Certified correlations of the spin-½ Heisenberg twisted AB₂ chain

Each cell n ∈ ℤ has spins aₙ, bₙ and cₙ of length ½ (ħ = 1), and

H = Σₙ [aₙ·bₙ + cₙ·aₙ₊₁ + 1.5 (aₙ·cₙ + bₙ·aₙ₊₁)].

Bound the mean of O = cₙ·bₙ₊₁, averaged over n, in every ground state, and then other correlations.

Bounds, including those on probabilities, are rounded outwards (lower ones down, upper ones up). Widths and probabilities come from the printed bounds.

The spectrum of O runs from −0.75 to 0.25. A matrix-product state of bond dimension χ = 32 has energy at most U = −1.8526 per cell. A ground state of H is a trial state for H + tΣₙO, so if that operator's energy is at least L(t), then t⟨O⟩ ≥ L(t) − U.

For t = 0.25, that operator is the sum of the translates of

K = a₂·b₂ + c₁·a₂ + 1.5 a₂·c₂ + 1.5 b₁·a₂ + 0.25 c₁·b₂.

The sectors of K begin at −1.6875 for total spin ½, −(9 + 2√105)/16 ≈ −1.8434 for 3/2 and 1.3125 for 5/2. So ⟨O⟩ ≥ (−1.844 + 1.8526)/0.25 ≥ 0.034.

Averaged over translations, any state's density matrix on the consecutive sites b₁, c₁, a₂, b₂, c₂, a₃, b₃, c₃, a₄, b₄, c₄ (written b₁…c₄) has equal marginals on its first and last eight spins. Minimizing the energy over all such matrices, at round values of t picked with hindsight from the optimization below, gives:

t | L(t) | ⟨O⟩
−1 | −2.060 | ≤ 0.208
−0.5 | −1.955 | ≤ 0.205
−0.2 | −1.8938 | ≤ 0.206
0.1 | −1.8356 | ≥ 0.170
0.2 | −1.8169 | ≥ 0.178
0.5 | −1.778 | ≥ 0.149

With t optimized for each side, and shown rounded, the interval closes as follows. Each row rests on separate certificates, which are not printed. At infinite t, H drops out, which leaves a bound on O alone, such as an end of its spectrum. Widths are fractions of the operator's spectral range.

best cluster tried of each length, by L(0) | L(0) | best t (lower, upper) | ⟨O⟩ | width | time
b₁…c₂ | −1.906 | 0.406, −∞ | 0.118 to 0.25 | 13% | 0.03 s
a₁…c₂ | −1.903 | 0.406, −∞ | 0.118 to 0.25 | 13% | 0.05 s
b₁…b₃ | −1.890 | 0.409, −6.3 | 0.122 to 0.246 | 12% | 0.07 s
b₁…c₃ | −1.872 | 0.429, −2.3 | 0.161 to 0.235 | 7.4% | 0.1 s
a₁…c₃ | −1.8612 | 0.364, −1.1 | 0.173 to 0.222 | 4.9% | 0.2 s
b₁…b₄ | −1.8562 | 0.35, −0.54 | 0.176 to 0.209 | 3.3% | 0.5 s
b₁…c₄ | −1.8547 | 0.298, −0.39 | 0.180 to 0.204 | 2.4% | 4 s

Without any U, b₁…c₄ allows −0.75 to 0.25; with U = −1.24999 (χ = 1), −0.556 to 0.25; with U = −1.639 (χ = 2), −0.264 to 0.25.

The same method bounds other means. The last two columns, from the density matrix that gives L(0) and from the trial state, are uncertified.

operator | spectral range | proved on b₁…c₄ | width | at L(0) | trial state
aₙ·bₙ | 1 | −0.316 to −0.263 | 5.3% | −0.289 | −0.288
aₙ·cₙ | 1 | −0.451 to −0.399 | 5.2% | −0.425 | −0.426
bₙ·cₙ | 1 | 0.233 to 0.244 | 1.1% | 0.239 | 0.239
cₙ·bₙ₊₁ | 1 | 0.180 to 0.204 | 2.4% | 0.192 | 0.188
aₙ·aₙ₊₁ | 1 | 0.159 to 0.185 | 2.6% | 0.172 | 0.169
bₙ·bₙ₊₁ | 1 | 0.198 to 0.219 | 2.1% | 0.209 | 0.206
aₙ·bₙ₊₁ | 1 | −0.173 to −0.122 | 5.1% | −0.147 | −0.139
bₙ·cₙ₊₁ | 1 | 0.227 to 0.240 | 1.3% | 0.234 | 0.233
aₙ·cₙ₊₁ | 1 | −0.184 to −0.138 | 4.6% | −0.161 | −0.156

These averages over n have consequences. The spins aₙ and bₙ are entangled for at least some n, as −0.263 < −0.25, the limit for separable states, and form a singlet with mean probability 51.3 to 56.6%. The spins aₙ and cₙ are entangled for at least some n, as −0.399 < −0.25, and form a singlet with mean probability 64.9 to 70.1%.